Interstitial ordering on the ABC-stacked triangular lattice, with a hard core, V₃, V₄ and V₅

The infinite ABC-stacked triangular lattice consists of the integer points (x, y, z) with x − y ≡ z mod 3, with metric R² = x² + xy + y² + 4z². Each site has an occupation n = 0 or 1, and H = Σ V nᵢnⱼ, counting each pair once, with couplings labelled by symmetry class. No two particles may form a pair of class 1 or 2. The particles model guest atoms in the galleries of a layered oxide, ignoring any lower symmetry of the host.

class | R² | example | pairs per site
1 | 3 | (0,0,0) to (1,1,0) | 3
2 | 5 | (0,0,0) to (1,0,1) | 3
3 | 8 | (0,0,0) to (0,2,1) | 3
4 | 9 | (0,0,0) to (3,0,0) | 3
5 | 11 | (0,0,0) to (2,1,1) | 6

Bound the least energy per site E₀ at each filling θ from 0 to close packing, for (V₃, V₄, V₅) = (5, 2, −4), (10, 7, 2), (6, 3, 1), (6, 1, 2), (3, −1, 2) and (3, 1, 2).

With spatial averages θ = ⟨n⟩ and P = ⟨nᵢnⱼ⟩, the energy per site is E = 3V₃P₃ + 3V₄P₄ + 6V₅P₅. An inequality that holds in every state of a small cluster can be averaged over all the cluster's symmetry images. That makes it a linear constraint on these moments in any configuration, periodic or not. Below, a, b, c, … are the values on a cluster's sites, in order, and brackets give the classes of their pairs. Coexisting domains of two structures attain the chord between their points (θ, E). Kanamori's method proves a chord to be E₀ by writing E minus the chord as a sum of nonnegative terms.

For (5, 2, −4), E = 15P₃ + 6P₄ − 24P₅. A search of periodic cells suggests these structures, with moments (θ, P₃, P₄, P₅):
I: the empty lattice; (0, 0, 0, 0); E = 0
II: particles only where 7x + 2y − z ≡ 0 mod 18 (6-site cell); (1/6, 0, 0, 1/12); E = −2
III: particles only where y + 2z ≡ 0 mod 4 (4-site cell); (1/4, 1/6, 1/12, 1/12); E = 1

On the tetrahedron a (0,0,0), b (0,3,0), c (1,0,1), d (−1,1,1) [ac, ad, cd excluded; ab in class 4; bc, bd in 5], the integer N = a−b+c+d has ⟨N⟩ = 2θ and ⟨N²⟩ = 4θ − 2P₄ − 4P₅, so N(N−1) ≥ 0 gives L₁ = θ − P₄ − 2P₅ ≥ 0.
Chord I–II is exact, as E + 12θ = 12L₁ + 15P₃ + 18P₄ ≥ 0.
On the tetrahedron a (2,−1,0), b (0,0,0), c (3,0,0), d (0,2,1) [ab, ac excluded; bd in 3; bc in 4; ad, cd in 5], N = a+b+c−d has ⟨N⟩ = 2θ and ⟨N²⟩ = 4θ − 2P₃ + 2P₄ − 4P₅, so N(N−1) ≥ 0 gives L₂ = θ − P₃ + P₄ − 2P₅ ≥ 0.
On the octahedron a (0,0,0), b (1,1,0), c (−1,2,0), d (1,0,1), e (−1,1,1), f (0,2,1) [ab, ac, ad, ae, bc, bd, bf, ce, cf, de, df, ef excluded; af, be, cd in 3], N = a+b+c+d+e+f has ⟨N⟩ = 6θ and ⟨N²⟩ = 6θ + 6P₃, so (N−1)(N−2) ≥ 0 gives L₃ = 1 − 6θ + 3P₃ ≥ 0.
Chord II–III is exact, as E − (36θ − 8) = 3L₁ + 9L₂ + 8L₃ ≥ 0.
On the tetrahedron a (2,−1,0), b (0,0,0), c (1,1,0), d (1,0,1) [all pairs excluded], only one particle fits, so L₄ = 1 − 4θ ≥ 0.
Also 1/4 − θ = (1/4)L₄, so III is close-packed.

So at chemical potential μ the ground state has θ = 1/6 for −12 < μ < 36. A linear program at fixed θ also bounds E₀, starting from the range that the one-site moment leaves each term alone (Fréchet's inequalities). The table gives its bound at the θ of II and III as larger clusters are admitted, and the worst gap there, relative to |E| = 2 of II.

θ | 1/6 | 1/4 | gap
each term alone (Fréchet) | −4 | −6 | 350%
plus L on ≤ 4 sites | −2 | −3 | 200%
plus L on ≤ 6 sites | −2 | 1 | 0

For (10, 7, 2), E = 30P₃ + 21P₄ + 12P₅. The candidates are:
I: θ = 0, E = 0
IV: particles only at (0,0,0), with periods (4,−2,0), (2,2,0), (2,0,2) (8-site cell); (1/8, 0, 0, 0); E = 0
II: θ = 1/6, E = 1
V: particles only at (0,0,0), with periods (2,0,−1), (2,−2,1), (0,2,1) (4-site cell); (1/4, 1/4, 0, 0); E = 15/2

Chord I–IV is exact, as E = 30P₃ + 21P₄ + 12P₅ ≥ 0.
On a (0,0,0), b (1,1,0), c (−1,2,0), d (0,3,0), e (1,0,1), f (−1,1,1), g (2,1,1), k (0,2,1) [ab, ac, ae, af, bc, bd, be, bg, bk, cd, cf, ck, dk, ef, eg, ek, fk, gk excluded; ak, bf, ce, dg in 3; ad, fg in 4; ag, cg, de, df in 5], N = a+b+c+d+e+f+g+k has ⟨N⟩ = 8θ and ⟨N²⟩ = 8θ + 8P₃ + 4P₄ + 8P₅, so (N−1)(N−2) ≥ 0 gives L₅ = 1 − 8θ + 4P₃ + 2P₄ + 4P₅ ≥ 0.
Chord IV–II is exact, as E − (24θ − 3) = 3L₅ + 18P₃ + 15P₄ ≥ 0.
On a (0,0,0), b (1,1,0), c (−1,2,0), d (0,3,0), e (1,0,1), f (−1,1,1), g (0,2,1) [ab, ac, ae, af, bc, bd, be, bg, cd, cf, cg, dg, ef, eg, fg excluded; ag, bf, ce in 3; ad in 4; de, df in 5], N = a+b+c+d+e+f+g has ⟨N⟩ = 7θ and ⟨N²⟩ = 7θ + 6P₃ + 2P₄ + 4P₅, so (N−1)(N−2) ≥ 0 gives L₆ = 1 − 7θ + 3P₃ + P₄ + 2P₅ ≥ 0.
Chord II–V is exact, as E − (78θ − 12) = 6L₂ + 12L₆ + 3P₄ ≥ 0.
So θ = 1/8 for 0 < μ < 24 and θ = 1/6 for 24 < μ < 78. At θ = 1/4 the linear program's bound, with Fréchet's inequalities always kept, drops from 15/2 to 13/2 without L₂ and 53/8 without L₆. No other single L matters there.

For (6, 3, 1), E = 18P₃ + 9P₄ + 6P₅. The candidates are:
I: θ = 0, E = 0
IV: θ = 1/8, E = 0
II: θ = 1/6, E = 1/2
III: θ = 1/4, E = 17/4

Chord I–IV is exact, as E = 18P₃ + 9P₄ + 6P₅ ≥ 0.
Chord IV–II is exact, as E − (12θ − 3/2) = (3/2)L₅ + 12P₃ + 6P₄ ≥ 0.
Chord II–III is exact, as E − (45θ − 7) = L₁ + 3L₂ + 7L₆ ≥ 0.
So θ = 1/8 for 0 < μ < 12 and θ = 1/6 for 12 < μ < 45. At θ = 1/4 the linear program's bound drops from 17/4 to 15/4 without L₂ and 15/4 without L₆. No other single L matters there.

For (6, 1, 2), E = 18P₃ + 3P₄ + 12P₅. The candidates are:
I: θ = 0, E = 0
IV: θ = 1/8, E = 0
VI: particles only where 2x + z ≡ 0 mod 6 (6-site cell); (1/6, 0, 1/6, 0); E = 1/2
III: θ = 1/4, E = 17/4

Chord I–IV is exact, as E = 18P₃ + 3P₄ + 12P₅ ≥ 0.
Chord IV–VI is exact, as E − (12θ − 3/2) = (3/2)L₅ + 12P₃ + 6P₅ ≥ 0.
On (0,0,0), (3,0,0), (1,0,1) [ac excluded; bc in 3; ab in 4], (a−b+c)(a−b+c−1) ≥ 0 gives L₇ = θ − P₃ − P₄ ≥ 0.
Chord VI–III is exact, as E − (45θ − 7) = L₁ + 7L₆ + 3L₇ ≥ 0.
So θ = 1/8 for 0 < μ < 12 and θ = 1/6 for 12 < μ < 45. At θ = 1/4 the linear program's bound drops from 17/4 to 15/4 without L₆ and 15/4 without L₇. No other single L matters there.

For (3, −1, 2), E = 9P₃ − 3P₄ + 12P₅. The candidates are:
I: θ = 0, E = 0
VI: θ = 1/6, E = −1/2
III: θ = 1/4, E = 9/4

Chord I–VI is exact, as E + 3θ = 3L₇ + 12P₃ + 12P₅ ≥ 0.
Chord VI–III is exact, as E − (33θ − 6) = 6L₆ + 9L₇ ≥ 0.
So θ = 1/6 for −3 < μ < 33. At θ = 1/4 the linear program's bound drops from 9/4 to 7/4 without L₆ and 3/4 without L₇. No other single L matters there.

For (3, 1, 2), E = 9P₃ + 3P₄ + 12P₅. The candidates are:
I: θ = 0, E = 0
IV: θ = 1/8, E = 0
VI: θ = 1/6, E = 1/2
V: θ = 1/4, E = 9/4

Chord I–IV is exact, as E = 9P₃ + 3P₄ + 12P₅ ≥ 0.
Chord IV–VI is exact, as E − (12θ − 3/2) = (3/2)L₅ + 3P₃ + 6P₅ ≥ 0.
Chord VI–V is exact, as E − (21θ − 3) = 3L₆ + 6P₅ ≥ 0.
So θ = 1/8 for 0 < μ < 12 and θ = 1/6 for 12 < μ < 21.

The searches whose results were kept took 0.1 s, with candidate clusters and inequalities already listed.